The fourth electron miniband of a CdZnSe/ZnSe superlattice with ten layers in 21.2 nm

At zero in-plane momentum, an electron's envelope u(z) has H = −(d/dz) p (d/dz) + V, with p = (38.1/m) meV nm² for a relative mass m. These model layers repeat without end:

layer | material | d (nm) | V (meV) | m
1 | ZnSe | 1.5 | 250 | 0.16
2 | Cd0.3Zn0.7Se | 2.5 | 0 | 0.14
3 | ZnSe | 1.5 | 250 | 0.16
4 | Cd0.3Zn0.7Se | 2.5 | 0 | 0.14
5 | ZnSe | 1.5 | 250 | 0.16
6 | Cd0.3Zn0.7Se | 2.5 | 0 | 0.14
7 | ZnSe | 1.2 | 250 | 0.16
8 | Cd0.3Zn0.7Se | 2.5 | 0 | 0.14
9 | ZnSe | 2 | 250 | 0.16
10 | Cd0.3Zn0.7Se | 3.5 | 0 | 0.14

Enclose miniband 4 for all Bloch vectors, in meV.

All bounds are rounded outwards (lower ones down, upper ones up). Widths, gaps and percentages come from the printed bounds.

A free (Neumann) cut lets u jump, so it can only lower the levels. A hard (Dirichlet) one forces u = 0, and can only raise them. Neither leaves any dependence on the Bloch vector. Cutting all ten interfaces leaves boxes with levels V + p(jπ/d)², from j = 0 if free and j = 1 if hard. Here p ≈ 238.125, 272.143, 238.125, 272.143, 238.125, 272.143, 238.125, 272.143, 238.125, 272.143 and pπ²/d² ≈ 1045, 429.8, 1045, 429.8, 1045, 429.8, 1632, 429.8, 587.5, 219.3. Rounded outwards, the free levels start 0, 0, 0, 0, 0 and the hard ones 220, 430, 430, 430, 430.

Cutting through the middles of layers 1, 3, 5, 7 and 9 leaves five wells.

between layers | lowest free levels ≥ | lowest hard levels ≤
1 and 3 | 77.4, 326.3 | 173.4, 694.9
3 and 5 | 77.4, 326.3 | 173.4, 694.9
5 and 7 | 73.1, 331.4 | 183.6
7 and 9 | 78.2 | 170.3, 675.7
9 and 1 | 59.9, 234.3 | 104.1, 414.8

Sorted, these put miniband 4 in [77.4, 173.4] and miniband 5 above 78.2, which doesn't separate them.

Each level is certified by a count. A layer's solution with end values u and w gives ⟨H − E⟩ = a(u² + w²) − 2buw, where q = √(|E − V|/p), a = pq cot qd and b = pq/sin qd (hyperbolic if E < V). Adding these forms gives an exact Schur complement, a cyclic matrix in which neighbouring interfaces couple by −b (the last by +b if u is antiperiodic). So the levels below E number Σ ⌊qd/π⌋, over layers with E > V, plus that matrix's negative pivots (Wittrick–Williams).

By Floquet theory the bottom of miniband 4 is the fourth antiperiodic level. At E = 127.2, with p and q unrounded in the later columns:

layer | E − V | q | qd | a | b
1 | −122.8 | 0.7181 | 1.077 | 215.87 | 131.75
2 | 127.2 | 0.6837 | 1.709 | −25.91 | 187.85
3 | −122.8 | 0.7181 | 1.077 | 215.87 | 131.75
4 | 127.2 | 0.6837 | 1.709 | −25.91 | 187.85
5 | −122.8 | 0.7181 | 1.077 | 215.87 | 131.75
6 | 127.2 | 0.6837 | 1.709 | −25.91 | 187.85
7 | −122.8 | 0.7181 | 0.862 | 245.29 | 175.85
8 | 127.2 | 0.6837 | 1.709 | −25.91 | 187.85
9 | −122.8 | 0.7181 | 1.436 | 191.51 | 86.21
10 | 127.2 | 0.6837 | 2.393 | −200.22 | 273.32

From the interface before layer 1, the diagonal is 15.65, 189.96, 189.96, 189.96, 189.96, 189.96, 219.38, 219.38, 165.60, −8.71 and the corner entry 273.32. These rounded entries have pivots 15.7, −919, 228, 114, −120, 335, 114, −51.8, 847, 3.9, of the same signs as the exact ones, so the count is 0 + 3 = 3 and the bottom is above 127.2.

The top of miniband 4 is the fourth periodic level. At E = 137.8:

layer | E − V | q | qd | a | b
1 | −112.2 | 0.6864 | 1.030 | 211.247 | 133.820
2 | 137.8 | 0.7116 | 1.779 | −40.904 | 197.925
3 | −112.2 | 0.6864 | 1.030 | 211.247 | 133.820
4 | 137.8 | 0.7116 | 1.779 | −40.904 | 197.925
5 | −112.2 | 0.6864 | 1.030 | 211.247 | 133.820
6 | 137.8 | 0.7116 | 1.779 | −40.904 | 197.925
7 | −112.2 | 0.6864 | 0.824 | 241.410 | 177.655
8 | 137.8 | 0.7116 | 1.779 | −40.904 | 197.925
9 | −112.2 | 0.6864 | 1.373 | 185.884 | 88.517
10 | 137.8 | 0.7116 | 2.491 | −254.184 | 319.547

From the interface before layer 1, the diagonal is −42.937, 170.343, 170.343, 170.343, 170.343, 170.343, 200.506, 200.506, 144.980, −68.300 and the corner entry −319.547. These rounded entries have pivots −42.9, 587, 104, −2.4, 16340, 169, −31.0, 1220, 113, −0.64, of the same signs as the exact ones, so the count is 0 + 4 = 4 and the top is below 137.8.

Bisecting on the same count gives the levels for each choice of cut:

cut at | bottom ≥ | top ≤ | excess over the last row's width | time
every interface | 0 | 430 | 3980% | –
every barrier | 77.4 | 173.4 | 811% | 0.5 s
middle of layer 1 only | 121.6 | 142.5 | 98% | 88 ms on average
middle of layer 2 only | 123.5 | 155.7 | 206% | –
middle of layer 3 only | 107.1 | 144.2 | 252% | –
middle of layer 4 only | 113.9 | 145.7 | 202% | –
middle of layer 5 only | 127.2 | 157.3 | 186% | –
middle of layer 6 only | 117.0 | 141.1 | 129% | –
middle of layer 7 only | 107.6 | 148.0 | 283% | –
middle of layer 8 only | 117.9 | 151.0 | 214% | –
middle of layer 9 only | 125.8 | 138.6 | 21% | –
middle of layer 10 only | 107.0 | 158.9 | 392% | –
no cut | 127.26 | 137.80 | – | 80 ms

The free cut in layer 3 loses about 20 at the bottom. Adding γu² just after it and subtracting γu² just before it changes nothing in the uncut crystal, but makes the bound 124.92 at γ = −350, 127.26 at γ = −700 and 126.46 at γ = −1400 meV nm. These γ are chosen from the uncut crystal's edge state, as about half, once and twice its p(du/dz)/u ≈ −703 there.

With no cut, the bottom is also at most 127.27 and the top at least 137.79, so the width lies in [10.52, 10.54]. Miniband 3 ends in [106.89, 106.90], so the gap below lies in [20.36, 20.38]. Miniband 5 starts in [158.90, 158.91], so the gap above lies in [21.10, 21.12].